Temple's inequality by Wick ordering in two dimensions

(a) A particle in two dimensions has H = −∇² + V with V = y⁴ + x² + xy/4 (ħ²/2m = 1). E₀ is its lowest energy. Enclose E₀ from the mean and variance of H in a Gaussian.
(b) As in (a), with V = y⁴ + x² + xy/4 + y².

Bounds are rounded outwards (lower ones down, upper ones up), and energy variances are rounded up. Gaps and percentages come from the rounded numbers as printed.

(a) The ground state is unchanged by every reversal of coordinates that keeps V; let E₁ be the next such level. With V₀ = 49x²/64 + y²,
  V − V₀ = (y² − 2/3)² + (15/64)(x + 8y/15)² + 4y²/15 − 4/9
V₀'s first such excited state is the one that grows as x² times its Gaussian, at 7/8 + 1 + 7/4 + 7/4 = 43/8, so E₁ ≥ 43/8 − 4/9 > 49/10 = ρ. If E₁ ≥ ρ, then (H − E₀)(H − ρ) ≥ 0, so a state of mean energy η < ρ and variance σ² gives Temple's bounds η − σ²/(ρ − η) ≤ E₀ ≤ η.

If a Gaussian φ² gives x the variance α, the Wick powers :x²: = x² − α, :x³: = x³ − 3αx and :x⁴: = x⁴ − 6αx² + 3α² are orthogonal, with ⟨(:xⁿ:)²⟩ = n!αⁿ. Mixed powers are their products. In them, the constant term of Hφ/φ is η and the rest gives σ².

Take φ = e^(−x²/2 − y²), with variances (1/2, 1/4). Then
  Hφ/φ = y⁴ + xy/4 − 4y² + 3
    = :y⁴: + (1/4):xy: − (5/2):y²: + 35/16
  σ² = (3/32) + (1/4)²(1/8) + (5/2)²(1/8) ≤ 0.883
with 88% of that from :y²:. So η = 35/16 and E₀ ≥ 35/16 − 0.883/(49/10 − 35/16) > 1.861.

Take φ = e^(−x²/2 − 3y²/4), with variances (1/2, 1/3). Then
  Hφ/φ = y⁴ + xy/4 − 9y²/4 + 5/2
    = :y⁴: + (1/4):xy: − (1/4):y²: + 25/12
  σ² = (8/27) + (1/4)²(1/6) + (1/4)²(2/9) ≤ 0.321
with 92% of that from :y⁴:. So η = 25/12 and E₀ ≥ 25/12 − 0.321/(49/10 − 25/12) = 99847/50700 > 1.969.

So 1.969 ≤ E₀ ≤ 2.084, a gap of 5.6% of the zero-point energy (2.06). Numerically (uncertified) E₀ ≈ 2.0580. On the same scale the lower bounds 1.861 and 1.969 miss it by 9.6% and 4.3%, and the upper bounds 2.188 and 2.084 by 6.3% and 1.3%.

(b) With V₀ = 49x²/64 + 25y²/16,
  V − V₀ = (y² − 17/32)² + (15/64)(x + 8y/15)² + 13y²/30 − 289/1024
V₀'s first such excited state is the one that grows as x² times its Gaussian, at 7/8 + 5/4 + 7/4 + 7/4 = 45/8, so E₁ ≥ 45/8 − 289/1024 > 53/10 = ρ.

Take φ = e^(−x²/2 − y²), with variances (1/2, 1/4). Then
  Hφ/φ = y⁴ + xy/4 − 3y² + 3
    = :y⁴: + (1/4):xy: − (3/2):y²: + 39/16
  σ² = (3/32) + (1/4)²(1/8) + (3/2)²(1/8) ≤ 0.383
with 73% of that from :y²:. So η = 39/16 and E₀ ≥ 39/16 − 0.383/(53/10 − 39/16) > 2.303.

Take φ = e^(−x²/2 − 5y²/6), with variances (1/2, 3/10). Then
  Hφ/φ = y⁴ + xy/4 − 16y²/9 + 8/3
    = :y⁴: + (1/4):xy: + (1/45):y²: + 721/300
  σ² = (243/1250) + (1/4)²(3/20) + (1/45)²(9/50) ≤ 0.204
with 95% of that from :y⁴:. So η = 721/300 and E₀ ≥ 721/300 − 0.204/(53/10 − 721/300) > 2.332.

So 2.332 ≤ E₀ ≤ 2.404, a gap of 3.0% of the zero-point energy. Numerically (uncertified) E₀ ≈ 2.3905. On the same scale the lower bounds 2.303 and 2.332 miss it by 3.7% and 2.4%, and the upper bounds 2.438 and 2.404 by 2.0% and 0.56%.